Certifying the spin gap of a wheel with 8 spokes in the Hubbard model

The nine sites have one orbital each, and the 16 bonds are 1–2–…–9, 1–8, 1–9, 2–9, 3–9, 4–9, 5–9, 6–9 and 7–9. The Hamiltonian is H = −t Σ hᵢⱼ + Σ εᵢnᵢ + U Σ nᵢ↑nᵢ↓, where hᵢⱼ = Σσ (c†ᵢσ cⱼσ + h.c.) hops along a bond. Here t = 1 and U = 4, so energies are in units of t. The site energy εᵢ is −3 on site 9, and 0 elsewhere.

For six electrons in this finite lattice model, E(S) is the lowest energy with total spin S. Which spin lies lowest, and by how much?

Bounds are rounded outwards (lower ones down, upper ones up). Gaps and percentages come from the rounded numbers.

The one-electron levels are −5.372, −1.414 (twice), 0 (twice), 0.372, 1.414 (twice) and 2, so six free electrons close a shell below a gap of 1.414.

S | multiplets | free electrons | E(S) ≤ (numerical eigenvector)
0 | 2,520 | −16.40 | −13.322
1 | 3,402 | −14.99 | −12.314
2 | 1,050 | −13.57 | −11.789
3 | 84 | −7.83 | −7.828

The trial states suggest Δ = E(1) − E(0) ≈ 1.008, but a positive lower bound on Δ needs a lower bound on E(1) above −13.322. We minimize ⟨H⟩ over moments for which ⟨A†B⟩ is a positive semidefinite matrix, and verify the dual solution in interval arithmetic. The sector enters as ⟨A†Z⟩ = 0 for Z = Σnᵢ − 6 and the total Sᶻ − S and S⁺, which annihilate a multiplet's top state. Moments are averaged over the 16 permutations of the sites that preserve H. Rung 0 draws A and B from 1, cᵢσ, nᵢ, nᵢ↑nᵢ↓, cᵢ↑cᵢ↓ and the spins Sᵢ, and each later rung adds a family, all together with adjoints, spin-rotated images and i ↔ j.

rung | added | moments | seconds | E(0) ≥ | E(1) ≥ | Δ ≥ | Δ ≤
0 | – | 35 and 59 | 0.1 | −16.314 | −14.900 | −1.578 | 4.000
1 | nᵢ↓cᵢ↑ on the 9 sites | 46 and 81 | 0.1 | −13.938 | −13.527 | −0.205 | 1.624
2 | Sᶻᵢcⱼ↑ + S⁻ᵢcⱼ↓ on the 16 bonds | 111 and 219 | 0.4 | −13.590 | −12.938 | 0.384 | 1.276
3 | Sᶻᵢcₖ↑ + S⁻ᵢcₖ↓ on the 20 pairs i, k two bonds apart | 244 and 523 | 2.6 | −13.430 | −12.776 | 0.546 | 1.116
4 | c†ⱼ↓cᵢ↑cᵢ↓ on the 16 bonds | 375 and 808 | 4.6 | −13.423 | −12.764 | 0.558 | 1.109
5 | c†c and cc on all 36 pairs (the D, Q and G conditions) | 458 and 1029 | 9.4 | −13.388 | −12.495 | 0.827 | 1.074
6 | nᵢcⱼ↑ on the 16 bonds | 610 and 1351 | 17 | −13.383 | −12.490 | 0.832 | 1.069

Rung 2 is the first to prove Δ > 0, and the last bracket is 24% as wide as the expected gap. For the other spins, rung 1 without the condition on S⁺ gives E(S) ≥ −11.981 for all S ≥ 2. So the ground state is a singlet, and these bounds put every other spin at least 0.832 higher. The differences of each rung's two lower bounds, 0.411, 0.652, 0.654, 0.659, 0.893 and 0.893 from rung 1 on, are only estimates. At rung 6, a rotation-invariant mixture with only ⟨S²⟩ ≥ 2 has 610 moments and gives E(1) ≥ −13.025, a loss of 0.535. Keeping Sᶻ = 1 but dropping the condition on S⁺ gives −12.495, a loss of 0.005.

Some uncertified moments at rung 6, beside the symmetry-averaged trial states', are:

moment | S = 0, optimum | S = 0, trial | S = 1, optimum | S = 1, trial
⟨Sᶻ₁⟩ | 0.000 | 0.000 | 0.128 | 0.128
⟨Sᶻ₉⟩ | 0.000 | 0.000 | −0.024 | −0.028
⟨h₁₂⟩ | 0.874 | 0.879 | 0.726 | 0.726
⟨h₁₉⟩ | 0.674 | 0.675 | 0.656 | 0.662
electrons per orbital at −1.414 | 1.835 | 1.856 | 1.415 | 1.412
electrons per orbital at 0.000 | 0.111 | 0.086 | 0.526 | 0.519
electrons per orbital at 0.372 | 0.057 | 0.057 | 0.084 | 0.084
electrons per orbital at 1.414 | 0.036 | 0.035 | 0.044 | 0.047

For other values of U the first rungs give these lower bounds on Δ.

U | E(0) ≤ | E(1) ≤ | difference | rung 1 | rung 2 | rung 3 | rung 4 | rung 5 | rung 6
−8 | −32.710 | −27.636 | 5.074 | 3.687 | 3.986 | 4.224 | 4.446 | 4.824 | 4.866
−2 | −18.986 | −17.394 | 1.592 | 0.918 | 1.048 | 1.199 | 1.250 | 1.541 | 1.549
1 | −15.419 | −14.128 | 1.291 | 0.913 | 1.063 | 1.132 | 1.136 | 1.276 | 1.277
2 | −14.595 | −13.412 | 1.183 | 0.462 | 0.787 | 0.901 | 0.908 | 1.126 | 1.129
8 | −11.787 | −11.029 | 0.758 | −0.907 | −0.087 | 0.109 | 0.127 | 0.359 | 0.371
16 | −10.520 | −10.007 | 0.513 | −1.354 | −0.450 | −0.230 | −0.201 | −0.054 | −0.029